The 5fπ level of NaLi¹³⁺ at R = 2 bohr

An electron in ℝ³ has H = −½Δ − 11/r_A − 3/r_B in atomic units, with A and B fixed 2 apart. In ξ = (r_A+r_B)/2 and η = (r_B−r_A)/2, 5fπ has axial angular momentum m = 1, one node in ξ and 2 nodes in η. We enclose the 5fπ eigenvalue E.

Bounds are rounded outwards (lower ones down, upper ones up). Gaps and percentages come from the printed numbers, unless stated otherwise.

At R = 0 the level is the 5f state of charge 14, at −98/25. 3pπ, 4dπ and 5fπ never cross, so at large R they end at −121/18 (n = 3 on A), −121/32 (n = 4 on A) and −121/50 (n = 5 on A), 5fπ with parabolic numbers n₁ = 1, n₂ = 2.

With E = −(1/2)p², 2r_Ar_B(H−E) splits into
X = −∂(ξ²−1)∂ + 1/(ξ²−1) + p²(ξ²−1) − 28ξ on ξ > 1 and Y = −∂(1−η²)∂ + 1/(1−η²) + p²(1−η²) − 16η on |η| < 1.
Let α be X's second eigenvalue, and β Y's third. Both grow with p, and they cancel at the p of 5fπ. So any p and λ with α ≥ λ ≥ −β prove E ≥ −(1/2)p², and the reverse inequalities prove the reverse.

For a lower bound take p = 2.78 and λ = −18.1, and put ν = 28/2p = 700/139 and x = 5.56(ξ−1). Expand in Laguerre functions, f = √x e^(−x/2) Σ cₖLₖ⁽¹⁾(x), whose squared norms go as the binomials C(k+1,1). X is the diagonal 11.12(k+1) − ν(ν−1) − 28, plus D†D with D = x d/dx + x/2 − 561/139, minus 2.78/(x+11.12). D†D is a sum of squares that link neighbouring k. The last term is −1/4 plus more squares, since f²x/(x+11.12) is the minimum of (f−d)² + xd²/11.12 over a second series d with coefficients dₖ. Dropping the squares that reach k ≥ 4 can only lower X + 18.1. It leaves a diagonal tail ≥ 25.1 and this form, exact in the proof and rounded here:
−19.36c₀² − 16.47c₁² + 8.655c₂² + 56.02c₃² + (3.536c₀ + 2c₁)² + 2(2.536c₁ + 3c₂)² + 3(1.536c₂ + 4c₃)² + 0.25(c₀ − d₀)² + 0.5(c₁ − d₁)² + 0.75(c₂ − d₂)² + (c₃ − d₃)² + 0.04496(d₀ − d₁)² + 0.1349(d₁ − d₂)² + 0.2698(d₂ − d₃)².
Gaussian elimination, here and below on the exact form, gives the pivots 0.295 (d₀), −6.81 (c₀), 0.673 (d₁), 7.80 (c₁), 1.13 (d₂), 4.54 (c₂), 1.20 (d₃), 30.0 (c₃). Each negative one counts an eigenvalue under λ, and with one negative pivot, α ≥ −18.1.

On series Σ (2l+1)uₗPₗ⁽¹⁾(η) of associated Legendre functions, Y − 18.1 has the form Σ C(l+1,2)[(2l+1)(l²+l−34.1)uₗ² + 16(l+2)(uₗ−uₗ₊₁)² + 7.7284(l+2)(l+3)(uₗ−uₗ₊₂)²/(2l+3)]. Dropping the squares that reach l ≥ 9 leaves a tail ≥ 55.9 and this symmetric 8×8 band matrix:
l | diagonal | to l+1 | to l+2 | pivot
1 | −29.75 | −48 | −18.55 | −29.8
2 | −115.3 | −192 | −66.24 | −37.8
3 | −83.08 | −480 | −154.6 | 623
4 | 532.3 | −960 | −295.1 | 587
5 | 2617 | −1680 | −499.4 | 845
6 | 7599 | −2688 | −779.0 | 1788
7 | 16417 | −4032 | – | 7260
8 | 28006 | – | – | 23086
With 2 negative pivots, β ≥ 18.1 and E ≥ −(1/2)(2.78)² ≥ −3.865.

For an upper bound keep every square, but set the coefficients with k ≥ 4 or l ≥ 9 to zero, which can only raise α and β. At p = 2.76, λ = −18.2 and ν = 350/69, X + 18.2 gives
−19.67c₀² − 17.25c₁² + 7.238c₂² + 53.81c₃² + (3.572c₀ + 2c₁)² + 2(2.572c₁ + 3c₂)² + 3(1.572c₂ + 4c₃)² + 4(0.5725c₃)² + 0.25(c₀ − d₀)² + 0.5(c₁ − d₁)² + 0.75(c₂ − d₂)² + (c₃ − d₃)² + 0.04529(d₀ − d₁)² + 0.1359(d₁ − d₂)² + 0.2717(d₂ − d₃)² + 0.4529d₃²,
with pivots 0.295 (d₀), −6.87 (c₀), 0.674 (d₁), 7.48 (c₁), 1.13 (d₂), 1.32 (c₂), 1.65 (d₃), −165 (c₃), so α < −18.2. Y − 18.2 gives Σ C(l+1,2)[(2l+1)(l²+l−34.2)uₗ² + 16(l+2)(uₗ−uₗ₊₁)² + 7.6176(l+2)(l+3)(uₗ−uₗ₊₂)²/(2l+3)]:
l | diagonal | to l+1 | to l+2 | pivot
1 | −30.32 | −48 | −18.28 | −30.3
2 | −117.7 | −192 | −65.29 | −41.7
3 | −89.77 | −480 | −152.4 | 559
4 | 518.1 | −960 | −290.9 | 530
5 | 2592 | −1680 | −492.2 | 582
6 | 7556 | −2688 | −767.9 | −1232
7 | 17497 | −4032 | – | 34130
8 | 35281 | – | – | 35719
With 3 negative pivots, β < 18.2 and E < −3.808.

Keeping N Laguerre and L Legendre terms, and tuning p, gives these bounds on E. The spreads are the distances between the two bounds on α, and on β, at the true p.
N | L | α spread | β spread | lower | upper | gap/(−E) | time
0 | 0 | – | – | −11.3 | none | – | 6 ms
3 | 4 | 0.5 | 6 | −4.65 | −3.59 | 28% | 8 ms
3 | 6 | 0.5 | 0.7 | −3.98 | −3.80 | 4.7% | 7 ms
4 | 8 | 0.003 | 0.007 | −3.8451 | −3.8437 | 0.036% | 7 ms
5 | 10 | 5×10⁻⁶ | 1×10⁻⁵ | −3.8439902 | −3.8439874 | 7.3×10⁻⁵% | 7 ms
6 | 12 | 7×10⁻⁸ | 1×10⁻⁸ | −3.843987780 | −3.843987768 | 3.1×10⁻⁷% | 9 ms
The first row, with no squares, solves 8p + 14/p − 196/p² = 32.25. With long cuts but one whole group of squares omitted, the bound is −7.16 without 16(1−η) (86% too low), −4.83 without p²(1−η²) (26% too low), −4.80 without D†D (25% too low) and −3.8528 without the differences of the dₖ (0.23% too low).

Uncertified, the eigenfunctions of X and Y for 5fπ have ⟨ξ⟩ = 1.838, ⟨ξ²⟩ = 3.920, ⟨η⟩ = −0.120 and ⟨η²⟩ = 0.344. So ⟨1/r_A⟩ = (1.838 − 0.120)/(3.920 − 0.344) = 0.480, ⟨1/r_B⟩ = (1.838 + 0.120)/(3.920 − 0.344) = 0.548. Their unrounded values give ⟨−½Δ⟩ = 3.08 and, by the virial theorem, dE/dR = 0.38.

Stretching NaLi¹³⁺ in 5fπ, cuts that reach a gap of 0.01% before rounding give:
R | p | N | L | E
1 | 1.4 | 5 | 7 | [−4.0686, −4.0684]
2 | 2.8 | 5 | 9 | [−3.8441, −3.8439]
3 | 4.0 | 5 | 10 | [−3.4799, −3.4796]
5 | 6.2 | 4 | 13 | [−3.0616, −3.0613]
8 | 9.5 | 4 | 16 | [−2.8164, −2.8162]
15 | 17 | 4 | 21 | [−2.6275, −2.6273]
At R = 1 the level is below both its limits, so neither −98/25 nor −121/50 bounds it from below.